Weighted clusters for a compass-type model on a bond-depleted simple cubic lattice, K = (−1, −0.4)

Spins 1/2 with Pauli matrices σ = (X, Y, Z) sit on an infinite simple cubic lattice with 1/6 of its bonds removed. Its 3D cell has two sites (A, B), and A(1,0,0) is A shifted by (1,0,0) cells. Each cell's five bonds form two symmetry classes:
class 1, K₁ = −1: x-bond A–A(1,0,0) (making chains)
class 2, K₂ = −0.4: y-bonds A–B, A–B(0,1,1); z-bonds A–B(0,1,0), A–B(0,0,1) (making sheets)
H = Σ K σᵞᵢσᵞⱼ counts each bond once. Here γ is the bond's own axis. Bound the ground-state energy per site, e.

Bounds are rounded outwards (lower ones down, upper ones up), and a tiny safety margin can shift even round values. Gaps and percentages come from the printed numbers.

Let k₁, k₂ be the means of ⟨σᵞσᵞ⟩ over each class. Then e = −0.5 k₁ − 0.8 k₂. A symmetry that permutes the bonds' axes permutes X, Y and Z with them, by a rotation that includes time reversal if the permutation is odd. A site's half of its bonds splits by axis into anticommuting sums, with norms (1, 0.4, 0.4) at A and (0.4, 0.4) at B. Their squares add, so e ≥ −(1/2)√(1² + 0.4² + 0.4²) − (1/2)√(0.4² + 0.4²) ≥ −0.8573.

Any state bounds e from above. These repeat a unit along the given cell vectors, perhaps with commuting or disjoint gates on top, so that interval arithmetic can evaluate them on the infinite lattice.
optimized unit | repeated by | e ≤
two unentangled spins | (1,0,0) (0,1,0) (0,0,1) | −0.58 + 10⁻⁶
two spins with 5 commuting gates exp(−iθSᶻSᶻ), one a bond, in local axes | (1,0,0) (0,1,0) (0,0,1) | −0.6170
one 16-site cluster | (2,1,−1) (2,−1,1) (0,1,1) | −0.6010
one 16-site cluster joined by two 4-site gates | (2,1,−1) (2,−1,1) (0,1,1) | −0.6025

For Anderson's cluster bound, spread one cell's total couplings, −1 for k₁ and −1.6 for k₂, over the matching terms in a cluster, to make an operator W. Averaged over its symmetry copies, ⟨W⟩ = 2e in the ground state, so e ≥ λ/2 for its lowest eigenvalue λ. The weights can be tuned, and other terms added with weights that cancel over equivalent places, since neither changes that average. These are six of 45 clusters tried with tuned weights, each the best trade-off of bound and simplicity in its size range, except V, picked as a weaker contrast:
I, a class-2 bond with three of its eight neighbours: A, B, A(−1,0,0), B(0,1,0), B(0,0,1)
II, a class-2 bond with five of its eight neighbours: A, B, A(−1,0,0), A(0,−1,0), A(0,0,−1), B(0,1,0), B(0,0,1)
III, a class-2 bond with seven of its eight neighbours: A, B, B(0,1,1), A(0,−1,0), A(0,0,−1), B(0,1,0), B(0,0,1), A(1,0,0), A(−1,0,0)
IV, a class-1 bond with nine of its ten neighbours: A, A(1,0,0), A(−1,0,0), B, B(0,1,0), B(0,0,1), B(0,1,1), B(1,0,0), B(1,1,0), B(1,0,1), B(1,1,1)
V, A with its six neighbours and four further sites: A, A(1,0,0), A(−1,0,0), B, B(0,1,0), B(0,0,1), B(0,1,1), A(0,1,0), A(0,−1,0), A(0,0,1), A(0,0,−1)
VI, a class-1 bond with its ten neighbours and two further sites: A, A(1,0,0), A(−1,0,0), A(2,0,0), A(−2,0,0), A(3,0,0), B, B(1,0,0), B(0,1,0), B(0,0,1), B(1,1,0), B(1,0,1), B(0,1,1), B(1,1,1)

The table has certified lower bounds on e, with the number of free weights in brackets. The gap is from a row's best bound to the best trial state's energy, relative to that energy's magnitude, 0.6170.
cluster | sites | bonds by class | equal weights | tuned weights | added pair terms | added four-site terms | gap | seconds
I | 5 | 1+3 | −0.7782 | −0.7550 (1) | −0.7550 (8) | −0.7550 (18) | 22% | 0.1
II | 7 | 1+7 | −0.8724 | −0.7457 (3) | −0.7457 (16) | −0.7380 (70) | 20% | 0.5
III | 9 | 2+8 | −0.8369 | −0.7379 (4) | −0.7379 (32) | not run | 20% | 0.7
IV | 11 | 2+8 | −0.7297 | −0.7125 (2) | −0.7125 (18) | not run | 15% | 0.8
V | 11 | 2+12 | −0.8980 | −0.7341 (1) | −0.7341 (3) | −0.7329 (6) | 19% | 1
VI | 14 | 5+8 | −0.8208 | −0.7125 (2) | −0.6987 (15) | not run | 13% | 13
On VI, tuned weights close 53% of the gap from −0.8208 and added pair terms 6.8%.

Number the sites of IV from 1 to 11. Each row's terms share its weight evenly.
for | terms | equal weight | mean in a ground state of that W | tuned weight
k₁ | 1–2 | −0.5 | 0.516 | −0.65
k₁ | 1–3 | −0.5 | 0.737 | −0.35
k₂ | 1–4, 1–5, 1–6, 1–7 | −0.8 | 0.451 | −1.1
k₂ | 2–8, 2–9, 2–10, 2–11 | −0.8 | 0.590 | −0.5
Equal weights let k₂ be 0.451 on 1–4 but 0.590 on the equivalent 2–8. Tuning gives these two terms the weights −0.28 and −0.13, and both means become 0.513 in a mixture of the tuned W's lowest states. With these rounded weights, interval Cholesky factorization proves W ≥ −1.4250, so e ≥ −0.7125.

The best lower bound is the table's entry for VI with added pair terms, whose certificate isn't printed. So −0.6987 ≤ e ≤ −0.6170, which is 0.0370 to 0.1187 below the unentangled state's −0.58. Diagonalizing 16 sites with periods (2,0,1) (2,0,−1) (0,2,0) gives an uncertified −0.6594.
uncertified mean | optimum of cluster VI | best trial state | difference × coefficient in e
k₁ | 0.5782 | 0.7743 | −0.0981
k₂ | 0.5119 | 0.2873 | 0.1797
The last column adds up to 0.0816, which differs from cluster VI's gap of 0.0817 owing to rounding.

Retuning cluster IV, without added terms, at other values of K₂ gives these bounds, beside its uncertified means:
K₂ | e ≥ | k₁ | k₂
−1 | −1.4662 | 0.22 | 0.68
−0.8 | −1.1985 | 0.29 | 0.66
−0.6 | −0.9421 | 0.40 | 0.62
−0.2 | −0.5505 | 0.88 | 0.27
0 | −0.5001 | 1.00 | 0.00
0.4 | −0.7125 | 0.60 | −0.51
Used as a trial state at another K₂, the original ground state has energy e + (2k₂)(K₂ + 0.4), which can't be below that row's bound. Since e ≤ −0.6170, K₂ = −0.2 gives k₂ ≥ (−0.5505 + 0.6170)/0.4 ≥ 0.166 and K₂ = −1 gives k₂ ≤ (−1.4662 + 0.6170)/(−1.2) ≤ 0.708.